Quantum bond vibrations in the dianion of planar cyclooctatetraene, C₈H₈²⁻

In a Su–Schrieffer–Heeger model without Coulomb terms, 10 π electrons in all, each of spin ½, move on 8 carbon atoms, bonded along 1–2–3–4–5–6–7–8–1. The one-electron matrix h has −t on each of the 8 bonds, and each t is the coordinate of its own untruncated oscillator, with the potential (t − 1)²/κ and the quantum ω. In units of an unstrained bond's hopping, κ = 0.5 and ω = 0.05. Enclose the ground energy E, counted from the free oscillators' zero-point energy.

Bounds are rounded outwards (lower ones down, upper ones up), and both terms of a bond's energy are rounded so as to lower it. The tables' gaps come from the printed numbers.

At t = 1, det(x + h) = x²(x − 2)(x + 2)(x² − 2)². The occupied Hückel levels are −2.000, −1.414, −1.414, 0, 0, which before rounding give −9.657. A Lewis structure that doubles 1–8, 2–3, 4–5, at t = 1.5, gives E ≤ −3·2.5 = −7.5.

At any geometry the electrons' energy is at least −tr|X| + 2μ, with X = h − μ, and tr|X| ≤ tr(A + XA⁻¹X)/2 for every matrix A > 0. That is quadratic in the t's, so H lies above a set of softened harmonic oscillators. For μ = 0 and a diagonal A, each atom adds −A/2. A bond gains −ct², with c the mean of 1/A on its two atoms, and its ground energy is −c/(1 − κc) + (ω/2)(√(1 − κc) − 1).
A = 1.9, as in McClelland's bound, gives E ≥ −8·0.95 − 8(0.7143 + 0.0036) = −13.3432.

From above, relaxing the bonds to t = 1 + κp, with p the bond order, moves the levels to −2.60, −1.84, −1.84, 0, 0, at an elastic cost of 1.457. From the unrounded levels, that determinant gives E ≤ −11.113, and mixing in states with one phonon and one electron–hole pair gives E ≤ −11.125 (10 ms). The unrounded levels' HOMO–LUMO gap goes from 1.414 to 1.841. The tables give upper minus lower bound relative to the upper bound's gain over Hückel, here 1.468. The choice A = |X|, with μ at the Fermi level, makes the inequality exact at one geometry. At the relaxed one its diagonal is 1.80, 1.80, 1.80, 1.80, 1.80, 1.80, 1.80, 1.80. The first row is worked above, and each later bound is a separate certificate with a full matrix A.
A | E ≥ | gap
a number | −13.3432 | 151%
|X| with every t ≈ 1.30 | −11.156 | 2.1%
|X| at the relaxed geometry | −11.156 | 2.1%
optimized (70 ms) | −11.156 | 2.1%

At the relaxed geometry the comparison potential touches the true one and is convex, so for classical nuclei that geometry is the global minimum (to 10⁻⁶ in energy). The optimized A leaves frequencies of 0.74, 0.76, 0.76, 0.79, 0.79, 0.83, 0.83, 0.84 times ω. Against the determinant it loses 0.043, 0.36% of that in the potential's minimum and 99.64% in zero-point energy, while the phonon admixture gains 0.012. Uncertified:
bonds | Hückel p | relaxed t | mean t in the lower bound
1–2, 1–8, 2–3, 3–4, 4–5, 5–6, 6–7, 7–8 | 0.60 | 1.30 | 1.30

one change | range of relaxed t | E ≥, relaxed A | E ≥, optimized A | E ≤ | gap
ω = 0.03 | as above | −11.139 | −11.139 | −11.120 | 1.3%
ω = 0.3 | as above | −11.364 | −11.359 | −11.174 | 12%
ω = 0.5 | as above | −11.531 | −11.517 | −11.206 | 20%
ω = 1 | as above | −11.947 | −11.895 | −11.269 | 39%
κ = 0.1 | 1.06 | −9.9577 | −9.9577 | −9.9510 | 2.3%
κ = 0.2 | 1.12 | −10.258 | −10.258 | −10.244 | 2.4%
κ = 0.3 | 1.18 | −10.558 | −10.558 | −10.538 | 2.3%
κ = 1.2 | 1.72 | −13.242 | −13.241 | −13.174 | 1.9%
κ = 1.5 | 1.91 | −14.134 | −14.133 | −14.051 | 1.9%